Seven strictly correlated electrons in a harmonic dot

In the continuous plane, seven electrons have the angle-averaged density ρ of oscillator orbitals of unit length. By radial nodes and angular momentum, the occupations are 2 in (0, 0), 4 in (0, 1) and 1 in (0, 2). Pairs at distance d repel with w = 1/d − 1/√(d² + 4). V is the least mean repulsion of any plan, a joint distribution of the 7 positions with density ρ.

Bounds on V are rounded outwards (lower ones down, upper ones up), and percentages come from the printed numbers unless stated otherwise.

A first bound uses only ∫r²ρ = 2·1 + 4·2 + 1·3 = 13. As Σ_{i<j} d² = 7Σ|r_i|² − |Σr_i|², the mean d² of the 21 pairs is at most (1/3)·13 ≈ 4.33, and since w is falling and convex in d², V is at least 21 times w at that d²: V ≥ 2.81.

Upper bounds. The mean number N(r) within r is 1, 2, … at r = 0.660, 0.914, 1.12, 1.32, 1.55, 1.84. Cut ρ into 1400 thin annuli of equal weight, deal them into 200 equally likely configurations, optimize each one's angles and rotate it at random. Placing electrons at N(r) = t, 1 + t, 2 + t, … for 0 < t < 1 gives V ≤ 4.6454, the zigzag t, 2 − t, 2 + t, 4 − t, 4 + t, … gives 4.5966, and annealing the deal gives 4.5769 (4 s).

Lower bounds. Suppose w ≥ g = u(r) + u(r′) + Σ_{l≤L} K_l(r, r′) cos lθ at all radii and mutual angles θ, where each kernel K_l is positive semidefinite. Summed over all pairs and self-pairs, its term is a sum of squared multipole moments, which average at least those of ρ (zero for l > 0). So V ≥ 6∫ρu + ½∬ρρK₀ − ½Σ∫ρK_l(r, r). A semidefinite program finds g in 18 radial splines, and interval arithmetic checks it everywhere, lowering it slightly where needed. Gaps to the best plan are relative to its repulsion:
L | unknowns | V ≥ | gap | time | g at r = r′ = 1.2
0 | 171 | 2.4769 | 46% | 5 s | 0.097
1 | 342 | 3.8840 | 15% | 5 s | 0.203 + 0.157 cos θ
2 | 513 | 4.4095 | 3.7% | 6 s | 0.282 + 0.267 cos θ + 0.082 cos 2θ
3 | 684 | 4.5525 | 0.53% | 7 s | 0.331 + 0.339 cos θ + 0.134 cos 2θ + 0.034 cos 3θ
4 | 855 | 4.5666 | 0.23% | 9 s | 0.350 + 0.368 cos θ + 0.156 cos 2θ + 0.050 cos 3θ + 0.009 cos 4θ
6 | 1197 | 4.5669 | 0.22% | 14 s | 0.349 + 0.368 cos θ + 0.156 cos 2θ + 0.050 cos 3θ + 0.009 cos 4θ
Terms of g under 0.0005 in size are left out.

So 4.5669 ≤ V ≤ 4.5769. What follows is uncertified. In the best plan, multipole fluctuations account for 6% of the unrounded gap (l = 0), 15% (l = 1), 14% (l = 2) and 6% (l = 4). The rest is any other l, w − g on the plan's pairs, and discretization.

The bound's derivative approximates the Kantorovich potential v = δV/δρ; a trap −v would balance the repulsion. The last three columns are averages over the best plan, for an electron at r and for the count within r:
r | N(r) | ρ | v − v(2.3) | outward force | distance to nearest neighbour | count's variance
0.31 | 0.20 | 0.69 | 1.90 | 0.37 | 1.2 | 0.16
0.52 | 0.60 | 0.76 | 1.80 | 0.59 | 1.2 | 0.24
0.73 | 1.24 | 0.80 | 1.64 | 0.96 | 1.1 | 0.18
0.89 | 1.89 | 0.79 | 1.47 | 1.1 | 1.2 | 0.43
1 | 2.40 | 0.76 | 1.34 | 1.2 | 1.2 | 0.50
1.2 | 3.39 | 0.66 | 1.08 | 1.3 | 1.2 | 0.24
1.3 | 3.89 | 0.60 | 0.957 | 1.3 | 1.2 | 0.41
1.4 | 4.36 | 0.53 | 0.832 | 1.2 | 1.2 | 0.39
1.6 | 5.22 | 0.38 | 0.598 | 1.1 | 1.3 | 0.32
1.8 | 5.89 | 0.25 | 0.391 | 0.99 | 1.4 | 0.10
2 | 6.36 | 0.15 | 0.214 | 0.83 | 1.4 | 0.23
2.3 | 6.76 | 0.060 | 0 | 0.63 | 1.7 | 0.18

How closely the rounded series for g follow w at r = r′ = 1.2:
θ | w | L = 1 | L = 2 | L = 4 | L = 6
15° | 2.698 | 0.355 | 0.611 | 0.880 | 0.879
30° | 1.132 | 0.339 | 0.554 | 0.742 | 0.741
45° | 0.634 | 0.314 | 0.471 | 0.566 | 0.565
60° | 0.405 | 0.282 | 0.375 | 0.402 | 0.401
75° | 0.281 | 0.244 | 0.280 | 0.279 | 0.278
90° | 0.208 | 0.203 | 0.200 | 0.203 | 0.202
105° | 0.163 | 0.162 | 0.142 | 0.160 | 0.159
120° | 0.134 | 0.125 | 0.108 | 0.134 | 0.133
150° | 0.105 | 0.067 | 0.092 | 0.105 | 0.104
180° | 0.097 | 0.046 | 0.097 | 0.097 | 0.096

Each program's dual is a relaxed pair distribution. In any plan 7 + 2⟨Σ_{i<j} cos lθ⟩ is a mean square, but these distributions need to keep it nonnegative only for l ≤ L:
l | L = 1 | L = 2 | L = 4 | L = 6 | plan
1 | 0.3 | 0.4 | 0.1 | 0.1 | 0.1
2 | −29 | 1.1 | 1.8 | 1.8 | 2.1
3 | 23 | −22 | 0.5 | 0.4 | 0.4
4 | 35 | 32 | 1.1 | 1.2 | 2.1
5 | −16 | 9 | 12 | 13 | 17
6 | −8 | 20 | 13 | 14 | 10

Some of the plan's configurations, as radii and angles from the outermost, with their repulsion before rounding:
2.5 at 0°, 1.4 at 179°, 1.3 at 249°, 1.3 at 109°, 1.0 at 318°, 1.0 at 40°, 0.22 at 182°: repulsion 4.53
2.2 at 0°, 1.6 at 168°, 1.4 at 242°, 1.2 at 101°, 1.0 at 307°, 0.85 at 32°, 0.38 at 191°: repulsion 4.56
2.1 at 0°, 1.7 at 164°, 1.5 at 240°, 1.2 at 99°, 1.0 at 304°, 0.76 at 31°, 0.48 at 190°: repulsion 4.59
1.9 at 0°, 1.7 at 164°, 1.6 at 243°, 1.2 at 102°, 0.97 at 303°, 0.73 at 36°, 0.56 at 197°: repulsion 4.63
2.0 at 0°, 1.8 at 176°, 1.5 at 79°, 1.1 at 298°, 0.96 at 231°, 0.71 at 136°, 0.63 at 19°: repulsion 4.58